Two qubits with XY exchange, and two modes with transverse and bond coupling

With Pauli matrices X, Y, Z and untruncated oscillators a and b, in units of a's quantum,
H = 0.5(Z₁ + Z₂) − 0.5(X₁X₂ + Y₁Y₂) + a†a + b†b + 0.5X₂(a + a†) + 0.3(X₁X₂ + Y₁Y₂)(b + b†).
Bound the ground energy E from below, by sums of squares and by constraints on the ground state's moments.

Bounds are rounded outwards (lower ones down, upper ones up). Gaps and percentages come from the printed numbers, unless stated otherwise.

H is real and commutes with Z₁Z₂(−1)^(a†a). A Ritz state with up to 8 quanta gives E ≤ −1.48279405, which is S ≈ 0.483 below the uncoupled level at −1.000. Dropping the squares A†A with A = 0.5X₂ + a and A†A with A = 0.3(X₁X₂ + Y₁Y₂) + b leaves −0.43 + 0.5(Z₁ + Z₂) − 0.5(X₁X₂ + Y₁Y₂) + 0.18Z₁Z₂, so E ≥ −1.6100, a gap of 0.26 S.

Any other squares A†A may be dropped too, if what remains acts on the qubits alone. Letting A combine a, a†, b, b† and qubit operators of the same symmetry gives −1.5055, closing 82% of that gap. Further terms in A, the best pair first, with the runners-up in brackets:
iZ₁Y₂b and iZ₁Y₂b†: −1.4918, 93% closed (in their place, the pair with iZ₁Y₂a would reach about −1.4918 and that with iY₁Z₂b −1.4923).
Z₁Z₂a and Z₁Z₂a†: −1.4861, 97% closed (in their place, the pair with Y₁Y₂a would reach about −1.4867 and that with Z₂a −1.4878).
iY₁b and iY₁b†: −1.4844, 99% closed (in their place, the pair with iX₁Y₂a would reach about −1.4844 and that with iY₂b −1.4846).
Z₁X₂b and Z₁X₂b†: −1.48365, 99% closed (in their place, the pair with X₂b would reach about −1.48370 and that with X₁b −1.48372).

Pruned and rounded, such a certificate is H = R + Σ Qᵢⱼvᵢ†vⱼ, with Q positive semidefinite and given by its lower triangle:
v = (X₁, X₂, iY₂, X₁Z₂, iY₁Z₂, a, a†, iZ₁Y₂b, iZ₁Y₂b†),
Q = [0.095; −0.013, 0.437; −0.003, −0.186, 0.174; 0.002, 0.155, −0.174, 0.19; 0.088, −0.313, 0.181, −0.188, 0.385; −0.024, 0.408, −0.048, −0.052, −0.076, 0.957; 0.024, 0.092, −0.048, 0.052, −0.076, 0, 0.043; 0.302, −0.028, −0.001, −0.009, 0.304, 0, 0.07, 0.991; −0.002, 0.028, 0.001, −0.009, −0.004, 0.07, 0, 0, 0.007].
v = (b),
Q = [0.002].
Expanding reproduces H's terms with oscillators, for example:
X₂a: 0.408 + 0.092 = 0.5
X₁X₂b: 0.304 − 0.004 = 0.3
Y₁Y₂b: 0.302 − 0.002 = 0.3
a†a: 0.957 + 0.043 = 1
b†b: 0.991 + 0.007 + 0.002 = 1
X₁a: −0.024 + 0.024 = 0
iY₂a: 0.048 − 0.048 = 0
Z₁b: −0.001 + 0.001 = 0
X₁Z₂a: −0.052 + 0.052 = 0
iY₁Z₂a: 0.076 − 0.076 = 0
What remains is R = −1.331 + 0.124(Z₁ + Z₂) − 0.126(X₁X₂ − Y₁Y₂) + 0.176Z₁Z₂, whose lowest eigenvalue gives E ≥ −1.509. This short version closes 79% of the first gap.

Allowing every A that is linear in the oscillators is the same as minimizing ⟨H⟩ over moments of degree 2 with all ⟨A†A⟩ ≥ 0, and gives −1.48309. An eigenstate also has ⟨[H, O]⟩ = 0, which that optimum violates. Of the most violated cases, these four gain most, with shares from unrounded bounds:
[H, Z₁Z₂b] = 0.3(X₁X₂ + Y₁Y₂) − Z₁Z₂b − i(Z₁Y₂ab + Z₁Y₂a†b) has the mean −0.0027. Imposed alone, it closes 1.6% of what is left.
[H, Y₁Y₂b] = −0.3 + 0.3Z₁Z₂ − i(X₁Y₂b + Y₁X₂b) − Y₁Y₂b + i(Y₁Z₂ab + Y₁Z₂a†b) has the mean 0.0018. Imposed alone, it closes under 1% of what is left.
[H, X₁X₂b] = −0.3 + 0.3Z₁Z₂ − X₁X₂b + i(X₁Y₂b + Y₁X₂b) has the mean 0.0012. Imposed alone, it closes under 1% of what is left.
[H, Z₂b] = −0.3i(X₁Y₂ − Y₁X₂) − Z₂b + i(X₁Y₂b − Y₁X₂b) − i(Y₂ab + Y₂a†b) − 0.6i(X₁Y₂b² + X₁Y₂b†b − Y₁X₂b² − Y₁X₂b†b) has the mean 0.0021. Imposed alone, it closes under 1% of what is left.
A ground state has ⟨O†[H, O]⟩ ≥ 0 as well, since O cannot lower its energy. The cases that limit the fourth moments are
O = a²: ⟨X₂a†²a + 2a†²a²⟩ ≤ 0.
O = ab: ⟨0.5X₂a†b†b + 0.3(X₁X₂a†b†a + Y₁Y₂a†b†a) + 2a†b†ab⟩ ≤ 0.
O = b²: ⟨0.6(X₁X₂b†²b + Y₁Y₂b†²b) + 2b†²b²⟩ ≤ 0.

In the table O runs over the products whose commutator fits the degree, and ⟨Oᵢ†[H, Oⱼ]⟩ is a positive matrix.
constraints | moments | lower bound | gap/S | time
degree 2: squares | 65 | −1.48309 | 6.1e-4 | 10 ms
and [H, O] | 65 | −1.48298 | 3.8e-4 | 20 ms
and O†[H, O] | 65 | −1.48297 | 3.6e-4 | 30 ms
degree 4: squares alone | 291 | −1.48309 | 6.1e-4 | 0.2 s
and O†[H, O] for O = a², ab, b² | 291 | −1.4828000 | 1.2e-5 | 0.1 s
and [H, O] | 291 | −1.4827972 | 6.5e-6 | 0.2 s
and O†[H, O] | 291 | −1.48279406 | 2.1e-8 | 0.6 s
Squares of degree 4 alone gain nothing, as their quartic terms cannot cancel. The solver's residuals are bounded with the ground state's ‖aᵏψ‖ ≤ 0.5ᵏ and ‖bᵏψ‖ ≤ 0.6ᵏ, which follow from taking those powers for O. Maximizing ⟨H⟩ under the last row's constraints gives E ≤ −1.4827940 with no trial state.

With ⟨H⟩ held below the Ritz bound, the sixth row encloses these moments of the equal mixture of ground states:
moment | first row's optimum (uncertified) | proved
⟨Z₁⟩ | −0.086 | [−0.0859, −0.0857]
⟨Z₂⟩ | −0.015 | [−0.0142, −0.0140]
⟨X₁X₂⟩ | 0.977 | [0.9771, 0.9772]
⟨Y₁Y₂⟩ | 0.879 | [0.8804, 0.8805]
⟨X₂a⟩ | −0.266 | [−0.2652, −0.2651]
⟨X₁X₂b⟩ | −0.552 | [−0.5522, −0.5521]
⟨Y₁Y₂b⟩ | −0.515 | [−0.5143, −0.5142]
⟨a²⟩ | 0.133 | [0.1325, 0.1326]
⟨a†a⟩ | 0.087 | [0.0864, 0.0865]